Glauber dynamics of a lattice gas on the anisotropic honeycomb lattice

Every site of the anisotropic honeycomb lattice (each site has 2 zigzag bonds and 1 vertical bond) has a particle (●) or none (○). A configuration's weight has a factor 1/3 per zigzag bond with both ends occupied and 1/4 per vertical bond with both ends occupied. At rate 1 each site is redrawn given the rest. Bound the generator's least nonzero decay rate Δ, for all large periodic systems whose sides are multiples of 6 cells.

All bounds and ranges are rounded outwards (lower limits down, upper ones up). The percentage width comes from the printed bounds.

Dobrushin's bound. A one-site difference between two coupled copies heals at rate 1. It spreads to a neighbour no faster than its influence, the total variation by which it changes that neighbour's law. So Δ ≥ 1 − Σ influence. Throughout, outside neighbours are treated as independent, even if shared or adjacent, which only adds cases. A site's law, as one neighbour (the partner) changes, with one row for each value of its odds:
other neighbours | odds ●:○ without the partner | P(●) if the partner is ●, ○ | influence
zigzag bond:
zigzag ●, vertical ● | 1:12 | 1/37, 1/13 | 24/481
zigzag ●, vertical ○ | 1:3 | 1/10, 1/4 | 3/20
zigzag ○, vertical ● | 1:4 | 1/13, 1/5 | 8/65
zigzag ○, vertical ○ | 1:1 | 1/4, 1/2 | 1/4
vertical bond:
zigzag ●● | 1:9 | 1/37, 1/10 | 27/370
zigzag ●○ | 1:3 | 1/13, 1/4 | 9/52
zigzag ○○ | 1:1 | 1/5, 1/2 | 3/10
Here 1 − (2·1/4 + 1·0.3) gives Δ ≥ 1/5.

Pairs. Minus the generator is a sum H of projectors hₓ = 1 − (conditional average over site x), which commute unless adjacent, so H² ≥ H + Σ{h,h′} over bonds. Also {h,h′} ≥ −c(h + h′), with c the two sites' maximal correlation given the rest. The largest distinct values:
bond | their odds without each other | joint weights | c²
zigzag | 1:1, 1:1 | [[1,3], [3,3]] | 6²/(4·6·4·6) = 1/16
vertical | 1:1, 1:1 | [[1,4], [4,4]] | 12²/(5·8·5·8) = 9/100
So the largest c on each bond equals the largest influence, and this gains nothing on Dobrushin.

The coefficient of h may depend on the other sites, which h leaves alone. An exact check shows {h,h′} + ah + a′h′ ≥ 0 with these a, listed by the site's odds without its partner, for partner ●, ○:
zigzag bond: 1:12 → 0.12, 0.05; 1:3 → 0.3, 0.14; 1:4 → 0.25, 0.12; 1:1 → 0.36, 0.2
vertical bond: 1:9 → 0.42, 0.07; 1:3 → 0.35, 0.16; 1:1 → 0.43, 0.26
Over its bonds, a site's a add up to 2·0.12 + 0.42 = 0.66 amid zigzag ●●, vertical ●; 2·0.3 + 0.07 = 0.67 amid zigzag ●●, vertical ○; 0.05 + 0.25 + 0.35 = 0.65 amid zigzag ●○, vertical ●; 0.14 + 0.36 + 0.16 = 0.66 amid zigzag ●○, vertical ○; 2·0.12 + 0.43 = 0.67 amid zigzag ○○, vertical ●; 2·0.2 + 0.26 = 0.66 amid zigzag ○○, vertical ○. The largest possible sum is 0.67, so Δ ≥ 0.33.

Clusters. A semidefinite program shares the products in H² among the bonds and the connected sets of k sites, so that each set's Σb{h,h′} + Σah is ≥ 0 for every boundary. Then Δ ≥ 1 − Σa, summed over the sets that contain a site.
k | shapes | boundary cases | Δ ≥ (each a constant) | Δ ≥ (each a depends on the neighbours) | unknowns in the latter | seconds
2 | 2 | 16 | 0.199 | 0.356 | 14 | 0.03
3 | 2 | 60 | 0.284 | 0.377 | 55 | 0.1
4 | 5 | 187 | 0.363 | 0.394 | 132 | 2
5 | 8 | 698 | 0.376 | 0.397 | 345 | 45
Without the positive products of non-neighbours, k = 5 gives 0.372.

Upper bound. Δ ≤ ⟨H²⟩/⟨H⟩ for any test function. Take Σεₓuₓ, with u = 1, 0 on ●, ○ and ε alternating in sign. With dₓ = hₓuₓ, the ratio is 1 + 2Σ_bonds Re(ε*ε′)⟨dd′⟩/Σ_sites |ε|²⟨d²⟩. Each average lies between its extremes over all boundary conditions of a surrounding patch:
patch | ⟨d²⟩ | ⟨dd′⟩ zigzag | ⟨dd′⟩ vertical | Δ ≤
6 sites (0.01 s) | 0.147 to 0.226 | 0.0244 to 0.0503 | 0.0307 to 0.0592 | 0.649
10 sites (0.01 s) | 0.152 to 0.195 | 0.0259 to 0.0433 | 0.0324 to 0.0522 | 0.569
14 sites (0.02 s) | 0.162 to 0.192 | 0.0274 to 0.0352 | 0.0344 to 0.0427 | 0.536
20 sites (0.4 s) | 0.175 to 0.19 | 0.0299 to 0.0346 | 0.037 to 0.0421 | 0.491
Per cell, the last is 1 + (−4·0.0299 − 2·0.037)/(2·0.19). So 0.397 ≤ Δ ≤ 0.491, a width of 19% of the upper bound.